Handy–Bessis bounds for the potential 5/r⁸ − 3r − 3r³ + r⁴ (three dimensions, ℓ = 0)

A particle in three dimensions has H = ½p² + V(r), with V = 5/r⁸ − 3r − 3r³ + r⁴ and ħ = m = 1. Its angular momentum is ℓ = 0. Bound the lowest level of this sector, E₀.

Bounds, including derived ones, are rounded outwards (lower ones down, upper ones up). Widths and widening factors come from the printed numbers.

The reduced radial function u obeys −0.5u″ + Uu = Eu, with U = V, and vanishes at the origin faster than any power. The lowest state has no node, so μₜ = ∫rᵗu dr are the moments of a positive measure. For a test function h, (H − E)h = R with
  R = −0.5h″ + (r⁴ − 3r³ − 3r + 5r⁻⁸ − E)h.
At E = E₀, ∫Ru dr = 0. Taking h = rᵗ for any integer t gives
  μₜ₊₄ − 3μₜ₊₃ − 3μₜ₊₁ − Eμₜ − 0.5t(t − 1)μₜ₋₂ + 5μₜ₋₈ = 0
With μ₀ = 1, in terms of E, μ₁, μ₋₁, μ₂, μ₋₂, μ₃, μ₋₃, μ₄, μ₋₄ and μ₅,
  μ₋₈ = 0.2E + 0.6μ₁ + 0.6μ₃ − 0.2μ₄
  μ₋₉ = 0.6 + 0.2Eμ₋₁ + 0.6μ₂ − 0.2μ₃ + 0.2μ₋₃
  μ₋₇ = 0.2Eμ₁ + 0.6μ₂ + 0.6μ₄ − 0.2μ₅
  μ₋₁₀ = 0.6μ₁ + 0.6μ₋₁ − 0.2μ₂ + 0.2Eμ₋₂ + 0.6μ₋₄

Their Hankel matrix must be positive, also when weighted by r. Where that fails, some h has R > 0, which the integral above forbids at E₀. At E = −14.6,
  h = r³ − 10r² + 35r − 50.3 + 26.5r⁻¹
  h″ = 6r − 20 + 53r⁻³
  R = r⁷ − 13r⁶ + 65r⁵ − 158.3r⁴ + 222r³ − 330.5r² + 658.9r − 803.88 + 386.9r⁻¹ − 26.5r⁻³ + 5r⁻⁵ − 50r⁻⁶ + 175r⁻⁷ − 251.5r⁻⁸ + 132.5r⁻⁹
R is positive for r > 0, with minimum 0.023 at r ≈ 2.40. As h > 0 too, the local energy E + R/h exceeds E, and E₀ > −14.6 (Barta).
At E = −14,
  h = r⁴ − 10r³ + 38r² − 70r + 68.3 − 36.2r⁻¹ + 10r⁻²
  h″ = 12r² − 60r + 76 − 72.4r⁻³ + 60r⁻⁴
  R = r⁸ − 13r⁷ + 68r⁶ − 187r⁵ + 322.3r⁴ − 495.1r³ + 854.6r² − 1184.9r + 1026.8 − 536.8r⁻¹ + 140r⁻² + 36.2r⁻³ − 25r⁻⁴ − 50r⁻⁵ + 190r⁻⁶ − 350r⁻⁷ + 341.5r⁻⁸ − 181r⁻⁹ + 50r⁻¹⁰
R is positive for r > 0, with minimum 0.0056 at r ≈ 2.39. Also h > 0, so E₀ > −14.
At E = −12,
  h = r⁵ − 16r⁴ + 107r³ − 389.7r² + 845.35r − 1120.66 + 888r⁻¹ − 384.6r⁻² + 70r⁻³
  h″ = 20r³ − 192r² + 642r − 779.4 + 1776r⁻³ − 2307.6r⁻⁴ + 840r⁻⁵
  R = r⁹ − 19r⁸ + 155r⁷ − 713.7r⁶ + 2074.45r⁵ − 4169.71r⁴ + 6693.08r³ − 10165.05r² + 14408.98r − 15932.22 + 11809.8r⁻¹ − 4825.2r⁻² − 43r⁻³ + 1073.8r⁻⁴ + 115r⁻⁵ − 1948.5r⁻⁶ + 4226.75r⁻⁷ − 5603.3r⁻⁸ + 4440r⁻⁹ − 1923r⁻¹⁰ + 350r⁻¹¹
R is positive for r > 0, with minimum 0.0039 at r ≈ 1.98. Here h changes sign at r ≈ 1.65 and 3.16. Kept only where h < 0, so that hR < 0, the test function is a trial state of energy below E, so E₀ < −12.
The table has the best bounds found as more moments are used, each with an exactly checked h. Diagonalization guides the search for E. The interval's width is relative to the first excitation energy in this sector, E₁ − E₀ ≈ 4.72.

moments | matrix size | E₀ | width | seconds
r⁻⁷ to r⁵ | 7 | ≥ −15.5 | — | 0.04
r⁻⁸ to r⁶ | 8 | ≥ −15.5 | — | 0.06
r⁻⁹ to r⁷ | 9 | ≥ −14.5 | — | 0.07
r⁻¹¹ to r⁹ | 11 | [−13.8, −12.3] | 0.32 | 0.1
r⁻¹³ to r¹¹ | 13 | [−13.13, −12.72] | 0.087 | 0.2
r⁻¹⁵ to r¹³ | 15 | [−13.09, −13.010] | 0.017 | 0.3
r⁻¹⁷ to r¹⁵ | 17 | [−13.040, −13.025] | 0.0032 | 0.4
r⁻²¹ to r¹⁹ | 21 | [−13.03398, −13.03353] | 9.5×10⁻⁵ | 0.7

With moments from r⁻¹³ to r¹¹: leaving out the matrix weighted by r widens the interval to [−13.42, −12.64], by a factor of 1.9.

Let E* be the lowest level for ℓ = 1. With test functions h,
  R = −0.5h″ + (r⁴ − 3r³ − 3r + r⁻² + 5r⁻⁸ − E)h
  μₜ₊₄ − 3μₜ₊₃ − 3μₜ₊₁ − Eμₜ − 0.5(t + 1)(t − 2)μₜ₋₂ + 5μₜ₋₈ = 0
  μ₋₈ = 0.2E + 0.6μ₁ − 0.2μ₋₂ + 0.6μ₃ − 0.2μ₄
  μ₋₉ = 0.6 + 0.2Eμ₋₁ + 0.6μ₂ − 0.2μ₃
  μ₋₇ = 0.2Eμ₁ − 0.2μ₋₁ + 0.6μ₂ + 0.6μ₄ − 0.2μ₅
At E = −14.4,
  h = r³ − 10r² + 35r − 50.3 + 26.4r⁻¹
  h″ = 6r − 20 + 52.8r⁻³
  R = r⁷ − 13r⁶ + 65r⁵ − 158.3r⁴ + 221.7r³ − 328.2r² + 652.9r − 803.52 + 415.16r⁻¹ − 50.3r⁻² + 5r⁻⁵ − 50r⁻⁶ + 175r⁻⁷ − 251.5r⁻⁸ + 132r⁻⁹
R is positive for r > 0, with minimum 0.044 at r ≈ 2.40. Also h > 0, so E* > −14.4.
At E = −6,
  h = r⁴ − 15r³ + 86r² − 234r + 313 − 200r⁻¹ + 50r⁻²
  h″ = 12r² − 90r + 172 − 400r⁻³ + 300r⁻⁴
  R = r⁸ − 18r⁷ + 131r⁶ − 495r⁵ + 1066r⁴ − 1487r³ + 1863r² − 2463r + 2478 − 1584r⁻¹ + 613r⁻² − 95r⁻⁴ − 75r⁻⁵ + 430r⁻⁶ − 1170r⁻⁷ + 1565r⁻⁸ − 1000r⁻⁹ + 250r⁻¹⁰
R is positive for r > 0, with minimum 0.31 at r ≈ 1.40. Here h changes sign at r ≈ 1.25 and 3.03, so E* < −6.
Moments from r⁻²¹ to r¹⁹ put E* in [−12.83370, −12.83324], and E* − E₀ in [0.19983, 0.20074].